12 repelling beads joined by 15 springs

Classical beads a to l move in a plane. Each of the springs ab, ag, bc, bj, cd, de, dl, ef, el, fg, gh, hi, ij, ik, kl has the energy r²/2, and each of the 66 pairs of beads adds 1/r, r being their distance. Springs can cross. Enclose the lowest energy E₀.

Bounds are rounded outwards (lower ones down, upper ones up), the best c down, and energies in other dimensions up. Unless stated otherwise, gaps come from the printed bounds.

For any w > 0, 1/r ≥ m(w) − wr²/2 with m = (3/2)w^(1/3), and equality at w = 1/r³. Giving each pair a weight w leaves Σ m(w) plus a quadratic form in the positions, with the matrix Ω = L − L(w), where L is the springs' graph Laplacian and L(w) that of the weights. So Ω ⪰ 0 proves E₀ ≥ Σ m(w).

Equal weights. The degrees are 2, 3, 2, 3, 3, 2, 3, 2, 3, 2, 2, 3, and det(λ − L) = λ(λ³ − 8λ² + 17λ − 8)(λ⁴ − 11λ³ + 41λ² − 59λ + 27)². Its lowest nonzero root, 0.6571, must cover the eigenvalue 12w of L(w), so w = 0.05475 (rounded down) and E₀ ≥ 37.59.

Paths. There are 15, 21, 24, 6 pairs at graph distances D = 1, 2, 3, 4. Try w = c/D³. By Cauchy–Schwarz a pair's r² is at most D times the sum of r² along a shortest path, so it loads each spring there by c/D², shared equally among such paths. The loads, divided by c, are
bc fg ik: 1 + 3/4 + 6/9 + 2/16 = 2.5417
cd ef kl: 1 + 3/4 + 6/9 + 1/16 = 2.4792
ab ag bj gh hi ij: 1 + 3/4 + (9/2)/9 + 2/16 = 2.375
de dl el: 1 + 2/4 + 3/9 + 1/16 = 1.8958
Loads up to 1 keep Ω ⪰ 0, so c ≈ 0.3934. The unrounded c gives m ≈ 1.09914, 0.54957, 0.36638, 0.27478 and E₀ ≥ 38.46. Testing Ω directly allows c = 0.5129, for 42.02.

Free weights. E is convex in the Gram matrix of the beads, so its minimum in 11 dimensions is easy to find, and its unrounded distances give the best w, here rounded down.
pairs | D | r | w | m | r in 2D
ab ag bj gh hi ij | 1 | 1.405 | 0.36 | 1.0671 | 1.24–1.88
bc fg ik | 1 | 1.464 | 0.318 | 1.0238 | 1.55–1.77
cd ef kl | 1 | 1.456 | 0.324 | 1.0302 | 1.36–1.53
de dl el | 1 | 1.234 | 0.532 | 1.2154 | 0.97–1.50
ac af cj fh hk jk | 2 | 2.430 | 0.0696 | 0.6170 | 2.16–2.92
ah aj hj | 2 | 2.185 | 0.0958 | 0.6864 | 1.42–2.69
bd eg il | 2 | 2.585 | 0.0578 | 0.5800 | 2.69–3.11
bg bi gi | 2 | 2.402 | 0.0721 | 0.6243 | 1.70–3.13
ce cl df dk ek fl | 2 | 2.400 | 0.0723 | 0.6249 | 1.78–2.85
ad ae dj eh hl jl | 3 | 3.149 | 0.032 | 0.4762 | 2.72–3.92
ai bh gj | 3 | 2.688 | 0.0515 | 0.5581 | 1.21–3.38
be bl dg di ei gl | 3 | 3.106 | 0.0333 | 0.4826 | 2.34–3.84
bf bk cg ci fi gk | 3 | 3.039 | 0.0356 | 0.4934 | 1.26–3.87
cf ck fk | 3 | 2.951 | 0.0389 | 0.5082 | 1.79–3.68
ak ch fj | 4 | 3.515 | 0.023 | 0.4266 | 1.06–4.30
al dh ej | 4 | 3.552 | 0.0223 | 0.4222 | 2.16–4.44
Ω has the diagonal 0.788, 1.571, 0.902, 1.257, 1.257, 0.902, 1.571, 0.788, 1.571, 0.788, 0.902, 1.257, and exact elimination finds only the positive pivots 0.788, 1.05, 0.524, 0.494, 0.985, 0.471, 0.281, 0.111, 0.02, 0.002, 0.004. So E₀ ≥ 43.79. Weights of 14 digits (0.01 s) give 43.80, and with the best of 150 descents in 2D,
43.80 ≤ E₀ ≤ 46.60.

Relative to the upper bound, the gap is 19% with equal weights, 17% with paths, 9.8% with the best c and 6.0% with free weights. The relaxed optimum spans 3 dimensions (numerically), with Σx² = 16.4, 10.4, 10.4 along its principal axes. The trial has Σx² = 23.0, 16.8. Of the gap, from unrounded values, 4.4% is the quadratic form Ω, and the tangents lose 95.6%, led by the rows of ak (20.1%), bf (15.9%) and ai (12.4%). The best energies found in 1D (63.67) and in 3D (43.81) obey the same bound.